Bose–Hubbard model on the square lattice with diagonals at filling 1

Each site of the infinite square lattice with diagonals (both diagonals of every square are bonds) holds any number of bosons, n = b†b. A site has 4 side bonds and 4 diagonal bonds.
H = −Σ_side K_ij − Σ_diagonal K_ij + Σ u_i, with K_ij = b_i†b_j + h.c. and u = 10n(n − 1).
Bound e, the lowest energy per site at mean density ⟨n⟩ = 1.

Bounds and percentage ranges are rounded outwards (lower ends down, upper ends up). Gaps and other percentages come from the printed numbers.

Anderson's bound writes H as a sum of overlapping cluster Hamiltonians h, each at least its lowest level. Single bonds need no chemical potential here. Each h conserves N = Σ n, so small N can be diagonalized (levels at or near the minimum are rounded down, to certified floors). For the tail of large N, h is bounded by a sum of one-site floors, since ±K_ij ≤ n_i + n_j.
A side bond has h = −K₁₂ + (1/8)(u₁ + u₂). On |1, 1⟩, |2, 0⟩ (symmetrized) it is [0, −2; −2, 5/2]. For N = 0…2 the lowest levels are 0, −1, −1.1085. For whole n the floor is 1.25n² − 2.25n ≥ n − 2 on each end, so h ≥ N − 4, which is at least −1 from N = 3 on.
A diagonal bond has the same h as a side bond.
So e ≥ 2 × (−1.1085) + 2 × (−1.1085) ≥ −4.434.

For the star of bonds around a site, let h be 0.56u − 3.16n at the centre, plus the mean of 0.22u − 0.74n − 2K over its 4 side neighbours, plus the mean of 0.22u − 0.74n − 2K over its 4 diagonal neighbours. For N = 0…12 the lowest levels are 0, −3.725, −4.67, −5.423, −6.035, −6.527, −6.906, −7.172, −7.316, −7.3225, −7.174, −6.87, −6.421, and none is below −5.836 from there to N = 18. For whole n the floor is 5.6n² − 12.76n ≥ n − 8.16 on the centre, 0.55n² − 1.235n ≥ n − 2.27 on each of 4 tips and 0.55n² − 1.235n ≥ n − 2.27 on each of 4 tips, so h ≥ N − 26.32, which is at least −7.32 from N = 19 on. The stars add up to H with u replaced by u − 4.64n, so e ≥ 4.64 − 7.3225 ≥ −2.683.

Trial states bound e from above. The best Gutzwiller product of one-site states that was found has probabilities P(0), P(1), … ≈ 0.169, 0.670, 0.154, 0.007, <0.001, … with |⟨b⟩| = 0.85. From its unrounded amplitudes, on-site energy 3.522 and hopping −5.776 give e ≤ −2.254. Products of clusters of 2 sites, holding 1/4 of the diagonal bonds, give −2.267. Those of 3 sites, holding 1/3 of the side bonds and 1/6 of the diagonal bonds, give −2.283. Those of 4 sites, holding 1/2 of the side bonds and 1/4 of the diagonal bonds, give −2.302.

In the table, a cluster's bonds first have equal weights within a class, each with its share of its ends. Then each u, n and bond gets its own weight. The chemical potential is optimized for every entry. Sectors up to the listed N are certified one by one, on symmetric states, which hold the lowest level by Perron–Frobenius. A star's rim is the bonds among its tips. A 4-clique is four mutually bonded sites, and also counts as two triangles on one bond. An asterisk means that the tail's floor is reached, so a higher N could do better. Gaps from the reweighted bounds to −2.302 are relative to T = 5.78, the size of the hopping energy in the cluster product.
clusters | sites | N ≤ | states in the largest sector | e ≥ (equal) | e ≥ (reweighted) | gap | seconds
bonds | 2, 2 | 24 | 13 | −4.434 | −4.434 | 37% | 0.2
triangles | 3 | 6 | 16 | −3.660 | −3.643 | 23% | 0.09
4-cliques | 4 | 8 | 29 | −3.299 | −3.299 | 17% | 0.05
two triangles on one bond | 4, 4, 4 | 8 | 95 | −3.305 | −3.270 | 17% | 0.5
stars | 9 | 19 | 20843 | −2.697 | −2.683 | 6.6% | 9
stars with their rims | 9 | 16 | 93831 | −2.738* | −2.702* | 6.9% | 47

Once averaged over the lattice's symmetries, a state has the same ⟨n⟩, ⟨u⟩ and ⟨K⟩ throughout each class, and reweighting exploits that. The optimum of the equally weighted stars has these uncertified averages:
part | averages | its best share of the class's u or K
α: 1 site of degree 8 | ⟨n⟩ = 1.00, ⟨u⟩ = 3.44 | 0.56
β: 4 sites of degree 1 | ⟨n⟩ = 1.00, ⟨u⟩ = 2.98 | 0.22
γ: 4 sites of degree 1 | ⟨n⟩ = 1.00, ⟨u⟩ = 2.98 | 0.22
4 side bonds α–β | ⟨K⟩ = 1.48 | 1.00
4 diagonal bonds α–γ | ⟨K⟩ = 1.48 | 1.00
After reweighting, ⟨u⟩ = 3.24 on sites, ⟨K⟩ = 1.48 on side bonds and ⟨K⟩ = 1.48 on diagonal bonds. Leaving the weights of n or of u unoptimized gives −2.686 or −2.697. With all weights free, also making equivalent sites agree on every P(n) up to n = 4 adds nothing visible. At the reweighted optimum (−2.683) the 9-site cluster has N = 9, and P(n) ≈ 0.157, 0.692, 0.146, 0.005, <0.001, … on a site of degree 8, against 0.167, 0.673, 0.153, 0.007, <0.001, … in the cluster product. Thus −2.683 ≤ e ≤ −2.302, and the Gutzwiller bound is too high by 0.83% to 7.5% of T.

With the hopping scaled by s, using reweighted two triangles on one bond:
s | e ≥ | Gutzwiller e ≤ | its largest |⟨b⟩|
1/4 | −0.163 | 0.000 | 0
1/2 | −0.766 | −0.067 | 0.47
3/4 | −1.849 | −0.934 | 0.76
5/4 | −4.880 | −3.779 | 0.89
3/2 | −6.599 | −5.419 | 0.92
2 | −10.212 | −8.901 | 0.95
As e is concave in s, the true hopping energy at s = 1 is at least (−10.212 + 2.302)/1 = −7.91 and at most (−2.302 + 0.766)/0.5 = −3.072.